Bounds on the spin states of a tetrahedral d⁶ complex

The cluster has eight orbitals and 12 electrons, with model parameters in eV:
- ion A: orbitals xz, yz, xy, z² and x²−y² at ε = −25.2, with xz, yz and xy raised by 1; U = 6, J = 0.8
- ligand L: orbitals xz, yz and xy at ε = 0; no interaction
Each atom has Σ εᵢnᵢ + U Σ nᵢ↑nᵢ↓, plus Kanamori's (U − 5J/2)nᵢnⱼ − 2J Sᵢ·Sⱼ + J(c†ᵢ↑c†ᵢ↓cⱼ↓cⱼ↑ + h.c.) for each pair of its orbitals. The hopping −t Σσ (c†ᵢσ cⱼσ + h.c.) has t = 0.8 for A(xz)–L(xz), A(yz)–L(yz) and A(xy)–L(xy). Ligand orbitals are named after the d orbitals whose symmetry they share.

E(S) is this finite model's lowest energy with total spin S, measured from −88.6 eV, the rounded minimum without hopping. Which spin is lowest, and how much of the Hilbert space does a proof need?

Bounds are rounded outwards (lower ones down, upper ones up, after a tiny safety margin that can shift even round values). Unless stated otherwise, differences and percentages come from the printed numbers, and those marked ≤ are rounded up.

Write n(s) for an atom with n electrons and spin s. The atomic multiplets used below are
- A: 6(2) at −88.6; 6(1) at −86 and −82.4; 6(0) at −84.4, −83.128 and −80.8; 7(3/2) at −86.6 and −85.6; 7(1/2) at −84.2 and −83.487; 8(1) at −80 and −79; 8(0) at −78.4
- L: 0 for any filling

Sort the states of spin S into classes by the multiplet on each atom. If a state's parts have lengths xₖ, then ⟨H⟩ ≥ Σ fₖxₖ² − 2Σ τₖₗxₖxₗ, where fₖ is class k's atomic energy and τₖₗ, for l < k, is the norm of the hopping between two classes. So this comparison matrix's lowest eigenvalue bounds E(S) from below. H also conserves the parity of the electron count in each of {A(xz), L(xz)}, {A(yz), L(yz)}, {A(xy), L(xy)}, A(z²) and A(x²−y²), so each parity sector can have its own matrix, and E(S) is at least the least of their bounds. Numerically a lowest state lies in (even, even, even, even, even) for S = 0, (odd, odd, even, even, even) for S = 1 and (odd, odd, odd, even, odd) for S = 2. There the matrix has 18 classes for S = 0, 17 classes for S = 1 and four classes for S = 2, of which the table lists the main ones.

class | A L | f | τ to earlier rows, S = 0 | τ to earlier rows, S = 1 | τ to earlier rows, S = 2 | x² at the bound, S = 2 | true weight
1 | 6(2) 6(0) | 0 | no such state | no such state | – | 0.849 | 0.849
2 | 7(3/2) 5(1/2) | 2 | no such state | – | no such state | – | –
3 | 6(1) 6(0) | 2.6 | no such state | 0.871 to 2 | no such state | – | –
4 | 7(3/2) 5(1/2) | 3 | no such state | no such state | 1.39 to 1 | 0.147 | 0.147
5 | 6(0) 6(0) | 4.2 | – | no such state | no such state | – | –
6 | 7(1/2) 5(1/2) | 4.4 | 1.31 to 5 | 0.974 to 3 | no such state | – | –
7 | 7(1/2) 5(1/2) | 5.113 | 0.843 to 5 | 0.843 to 3 | no such state | – | –
8 | 6(0) 6(0) | 5.472 | 1.41 to 7 | no such state | no such state | – | –
9 | 6(1) 6(0) | 6.2 | no such state | 0.308 to 2, 0.344 to 6, 0.284 to 7 | no such state | – | –
10 | 6(0) 6(0) | 7.8 | 0.462 to 6, 0.284 to 7 | no such state | no such state | – | –
11 | 8(1) 4(0) | 8.6 | no such state | 1.31 to 2, 0.800 to 6, 0.606 to 7 | no such state | – | –
12 | 8(1) 4(1) | 8.6 | 1.20 to 6, 1.21 to 7 | 0.653 to 2, 0.980 to 6, 0.495 to 7 | no such state | – | –
13 | 8(1) 4(1) | 9.6 | no such state | no such state | 1.60 to 4 | 0.004 | 0.004
14 | 8(0) 4(0) | 10.2 | 1.33 to 6, 0.903 to 7 | no such state | no such state | – | –
the rest | … | … | … | … | … | 0.00002 | 0.00002

With their entries unrounded, the whole matrices' lowest eigenvalues are at least 2.2506, 0.8638 and −0.5777. Next, keep all states below a cut in f. Alone they give an upper bound. Keeping their coupling to the rest, whose own block is replaced by floors from its comparison matrix, gives a lower bound. For S = 2 the cuts keep 2, 8, 35, 62 and 65 of 70 states. The last row is a verified diagonalization, and the others took 1.1 s in all.

method | E(0) | E(1) | E(2)
classes by charge alone | ≥ 2.364 | ≥ 0.372 | ≥ −0.770
classes by multiplet | ≥ 2.250 | ≥ 0.842 | ≥ −0.578
classes by multiplet and parity | ≥ 2.250 | ≥ 0.863 | ≥ −0.578
cut at 1 eV | ≥ 2.250 | ≥ 0.863 | [−0.578, 0.001]
cut at 3 eV | ≥ 2.250 | [0.863, 1.379] | [−0.578, 0.001]
cut at 6 eV | [2.250, 2.815] | [0.863, 1.189] | [−0.578, −0.542]
cut at 10 eV | [2.523, 2.660] | [0.936, 0.961] | [−0.578, −0.577]
cut at 16 eV | [2.524, 2.535] | [0.941, 0.948] | [−0.578, −0.577]
all states | [2.5248, 2.5249] | [0.9412, 0.9413] | [−0.5777, −0.5776]

For S = 2 the multiplet bound in the sector shown is tight to 10⁻⁶ eV before rounding. Finer classes needn't help: for S = 0, splitting the charge classes by multiplet lowers the bound. The ground state is a quintet, and the triplet is 1518.8 to 1519.0 meV higher. Given its upper bound, the rows down to classes by charge alone already exclude the other spins shown.

With every hopping scaled, the bound by multiplet and parity and a numerical eigenvector give these brackets.

factor | E(0) | E(1) | E(2) | width/|E(2)|
0.25 | [3.9109, 3.9181] | [1.90467, 1.90551] | [−0.03970, −0.03969] | ≤0.03%
0.5 | [3.447, 3.499] | [1.6565, 1.6659] | [−0.15537, −0.15536] | ≤0.01%
1.5 | [0.823, 1.433] | [−0.206, 0.018] | [−1.18623, −1.18622] | ≤0.01%
2 | [−0.738, 0.258] | [−1.464, −1.035] | [−1.91907, −1.91906] | ≤0.01%